Thermal magnetization of the spin-½ anisotropic XY ferromagnet in a field on the chain of linked triangles at T = 12

The infinite chain of linked triangles has sites A, B and C in each cell (x). With a bare letter meaning cell 0, the bonds of type 1 are the translates of A–B, A–C and B–C; those of type 2 are the translates of A–C(−1). Each site has Pauli matrices X, Y, Z, and H is the sum of −2 XᵢXⱼ − YᵢYⱼ over bonds of type 1, −4 XᵢXⱼ − 2 YᵢYⱼ over bonds of type 2 and −2 Zᵢ over sites. Bound ⟨Z₁⟩, where spin 1 is on A, in any equilibrium state at temperature T = 12 that has all of H's symmetries.

Bounds are rounded outwards (lower ones down, upper ones up), unless marked "about". Gaps come from the printed numbers.

In equilibrium no local operator a can lower the free energy, which gives the energy–entropy balance ⟨a†[H,a]⟩/T ≥ ⟨a†a⟩ ln(⟨a†a⟩/⟨aa†⟩). The right side is convex, and so at least its tangent (1 + t)⟨a†a⟩ − c⟨aa†⟩ whenever c ≥ eᵗ.

Number the nearby sites 2 = C(−1), 3 = B, 4 = C, 5 = A(−1), 6 = B(−1). Then [H, X₁] = 2iZ₁Y₃ + 2iZ₁Y₄ + 4iZ₁Y₂ − 4iY₁ and [H, Z₁] = 4iY₁X₃ − 2iX₁Y₃ + 4iY₁X₄ − 2iX₁Y₄ + 8iY₁X₂ − 4iX₁Y₂, and so on. Symmetry, with complex conjugation, reduces the averages needed below to m₁ = ⟨Z₁⟩, m₂ = ⟨X₁X₂⟩, m₃ = ⟨Y₁Y₂⟩, m₄ = ⟨Y₁Y₄⟩, m₅ = ⟨Y₁Y₃⟩, m₆ = ⟨X₁X₄⟩, m₇ = ⟨X₁X₃⟩, m₈ = ⟨Z₁Z₂⟩, m₉ = ⟨Z₁Y₂Y₄⟩, m₁₀ = ⟨Z₁Y₂Y₃⟩, m₁₁ = ⟨Z₁X₂X₄⟩ and m₁₂ = ⟨Z₁X₂X₃⟩. Each inequality is scaled to whole numbers.

For a lower bound:
a = X₂ + iY₂ has ⟨a†a⟩ = 2 − 2m₁, ⟨aa†⟩ = 2 + 2m₁ and ⟨a†[H,a]⟩ = −8 + 8m₁ + 8m₂ + 4m₃ + 2m₄ + 2m₅ + 4m₆ + 4m₇, and with t = 1/2, c = 5/3 gives −2 + 42m₁ + 4m₂ + 2m₃ + m₄ + m₅ + 2m₆ + 2m₇ ≥ 0.
As no m exceeds 1 in size, m₁ ≥ −5/21, about −0.238.

For an upper bound:
a = X₂ − iY₂ + X₁ − iY₁ has ⟨a†a⟩ = 4 + 4m₁ + 2m₂ + 2m₃, ⟨aa†⟩ = 4 − 4m₁ + 2m₂ + 2m₃ and ⟨a†[H,a]⟩ = 16 − 8m₁ + 24m₂ + 16m₃ + 4m₄ + 4m₅ + 8m₆ + 8m₇ − 24m₈ − 4m₉ − 4m₁₀ − 8m₁₁ − 8m₁₂, and with t = 1/2, c = 5/3 gives 6 − 40m₁ + 7m₂ + 5m₃ + m₄ + m₅ + 2m₆ + 2m₇ − 6m₈ − m₉ − m₁₀ − 2m₁₁ − 2m₁₂ ≥ 0.
a = X₂ − iY₂ − X₁ + iY₁ has ⟨a†a⟩ = 4 + 4m₁ − 2m₂ − 2m₃, ⟨aa†⟩ = 4 − 4m₁ − 2m₂ − 2m₃ and ⟨a†[H,a]⟩ = 16 + 40m₁ + 8m₂ + 4m₄ + 4m₅ + 8m₆ + 8m₇ + 24m₈ + 4m₉ + 4m₁₀ + 8m₁₁ + 8m₁₂, and with t = 1, c = 11/4 gives 26 − 94m₁ − 5m₂ − 9m₃ + 2m₄ + 2m₅ + 4m₆ + 4m₇ + 12m₈ + 2m₉ + 2m₁₀ + 4m₁₁ + 4m₁₂ ≥ 0.
Added with weights 2, 1, these make 38 − 174m₁ + 9m₂ + m₃ + 4m₄ + 4m₅ + 8m₆ + 8m₇ ≥ 0. As no m exceeds 1 in size, m₁ ≤ 12/29, about 0.414.

Imposing this for every a on k connected sites, at 12 equally spaced t up to ±1.1, with stationarity and positive density matrices on k + 1 sites, is a semidefinite program. Gaps are relative to a 14-site cluster's uncertified 0.15.
k | shapes of k sites | unknown averages | m₁ ≥ | m₁ ≤ | gap | time
1 | 2 | 11 | −0.178 | 0.382 | 373% | 0.4 s
2 | 3 | 36 | 0.071 | 0.226 | 103% | 0.3 s
3 | 3 | 177 | 0.108 | 0.190 | 55% | 4 s

At k = 3, the range is [−0.927, 0.940] without the balance inequalities, [0.103, 0.305] with only the negative t, [0.093, 0.190] with only the positive t, and [0.106, 0.192] with four t up to ±0.9. Leaving out stationarity gives [0.101, 0.196]. At other temperatures, with the t spaced to suit, it is [0.038, 0.044] at T = 48, [0.070, 0.092] at T = 24, [0.100, 0.345] at T = 6 and [0.033, 0.477] at T = 3.